Stretching zero-point energy of chloromethanethiol

Consider the 5 bonds of chloromethanethiol (SMILES SCCl), with the dihedral Cl–C–S–H near 70°, leaving out all other motion: 1 is C–Cl (1.810 Å, a = 1.75 Å⁻¹); 2 is C–S (1.810 Å, a = 1.64 Å⁻¹); 3 is C–H (1.096 Å, a = 1.97 Å⁻¹); 4 is C–H (1.097 Å, a = 1.95 Å⁻¹); 5 is S–H (1.353 Å, a = 1.75 Å⁻¹). With Δrᵢ a bond's extension and aᵢ its Morse parameter, let xᵢ = aᵢΔrᵢ ∈ ℝ, pᵢ = −i∂/∂xᵢ and yᵢ = 1 − exp(−xᵢ). Wilson's kinetic matrix and B3LYP/def2-SVP force constants, rounded and without couplings under 0.4%, give symmetric matrices g and f. In cm⁻¹, H = p·gp + y·fy, with

p·gp = 5.78p₁² + 5.2p₂² + 70.4p₃² + 68.9p₄² + 52.8p₅² − 3.5p₁p₂ − 2.8p₁p₃ − 2.9p₁p₄ − 3.3p₂p₃ − 2.5p₂p₄ − 0.34p₂p₅ − 3.6p₃p₄,
y·fy = 23800y₁² + 29400y₂² + 35200y₃² + 35900y₄² + 33800y₅² + 8100y₁y₂ + 1100y₁y₃ + 940y₁y₄ + 750y₂y₃ + 1000y₂y₄ + 320y₂y₅ − 290y₄y₅.

Bound its lowest eigenvalue E. All claims are about this model, not about experiment.

Bounds, including any figure marked "at least", are rounded outwards (lower ones down, upper ones up); within lower bounds, ε and d·η/2 are rounded up, and the bonds' energies down. The percentages below come from the printed numbers.

Uncoupled, each bond would be a Morse oscillator with energy √(gᵢᵢfᵢᵢ) − gᵢᵢ/4, in all 369.451 + 389.699 + 1556.592 + 1555.515 + 1322.704 = 5193.961. Since |2gᵢⱼpᵢpⱼ| ≤ ε(gᵢᵢpᵢ² + gⱼⱼpⱼ²) for ε = |gᵢⱼ|/√(gᵢᵢgⱼⱼ), and likewise for f, paying for the cross terms leaves the shares (0.537, 0.515, 0.817, 0.834, 0.989) of the gᵢᵢ and (0.809, 0.812, 0.968, 0.962, 0.989) of the fᵢᵢ. So E ≥ 243.68 + 252.17 + 1385.55 + 1394.36 + 1308.15 = 4583.91, and with one quantum in bond 1 the next level is at least 5066.63.

Completing a square with any vector field F(x) gives p·gp ≥ div F − F·g⁻¹F. Take F = N(y − η) for a matrix N with diagonal d, so that div F = Σdᵢ(1 − yᵢ), and put η = f⁻¹d/2. What remains is a quadratic form, and

E ≥ tr N − d·η/2 whenever f − Nᵀg⁻¹N ⪰ 0.

For N = diag(274.5, 284.8, 1484, 1488.4, 1329.5) that matrix has the pivots 8970, 11400, 2300, 298, 4.01, and E ≥ 4861.2 − 45.19. The choice N = √(gf) makes the matrix vanish. Its trace is half the sum of the harmonic frequencies 661.2, 807.9, 2671.7, 3104.9, 3187.5, which before their rounding is at least 5216.568. It has d = (357.28, 377.82, 1573.46, 1572.11, 1335.89) and η = (0.00573, 0.00487, 0.0222, 0.0218, 0.0198), whose unrounded values give d·η/2 ≤ 49.826.

From above, take the product of exp(−bᵢ(1 − mᵢ)xᵢ + bᵢyᵢ), with b = (64.17, 75.19, 22.36, 22.83, 25.3) and means ⟨y⟩ = m = (0.00599, 0.00506, 0.0222, 0.0218, 0.0198). Its energy is 2572.49 (kinetic) + 2572.36 (variances) + 49.88 (m·fm). Ritz's method multiplies it by polynomials in y. Each distance below is to the best opposite bound, 5166.742 or 5166.830, relative to the anharmonic correction 49.826.

method | bound | distance | time
N diagonal | ≥ 4816.01 | 704% | 40 ms
N on bonds that meet (19 entries) | ≥ 5160.8 | 12% | 40 ms
N full (25 entries) | ≥ 5166.742 | 0.18% | 10 ms
degree 0 (1 function) | ≤ 5194.8 | 56% | 30 ms
degree 2 (21 functions) | ≤ 5168.0 | 2.5% | 30 ms
degree 4 (126 functions) | ≤ 5166.89 | 0.30% | 50 ms
degree 6 (462 functions) | ≤ 5166.832 | 0.18% | 50 ms
degree 8 (1287 functions) | ≤ 5166.830 | 0.18% | 70 ms

Temple's inequality cannot start, since 5066.63 is 100 below the trial energy. So 5166.742 ≤ E ≤ 5166.830 for chloromethanethiol, and the uncoupled value is too high by at least 27.

Forcing some entries of N to zero, and maximizing its trace again, shows what the 5 kinds of pair with the largest |NᵢⱼNⱼᵢ| are worth; the loss is the fall in the lower bound. Couplings are relative to the geometric mean of the diagonal, and the correlation of the y's is the Ritz state's.

pairs | bonds | in g | in f | correlation | loss
(1,2) | C–Cl, C–S | −0.319 | 0.153 | −0.242 | 69
(2,3) | C–S, C–H | −0.086 | 0.012 | −0.038 | 49
(3,4) | C–H, C–H | −0.026 | 0 | −0.013 | 40
(1,4) | C–Cl, C–H | −0.073 | 0.016 | −0.035 | 34
(2,4) | C–S, C–H | −0.066 | 0.015 | −0.032 | 30

For other masses, recalculate the full N, and the Ritz value at degree 8 with b and m adapted to the new g. A deuteron on bond 3 makes g₃₃ = 37.97 and 4754.356 ≤ E ≤ 4754.451. A deuteron on bond 4 makes g₄₄ = 37.12 and 4754.390 ≤ E ≤ 4754.484. A deuteron on bond 5 makes g₅₅ = 27.21 and 4796.254 ≤ E ≤ 4796.342. These brackets do not decide which site is lowest.

Gaps and ratios use the printed bounds unless stated. Intermediate decimals and uncertified values are each rounded from full precision. The final lower bound is that of the full N, kept to eight decimals.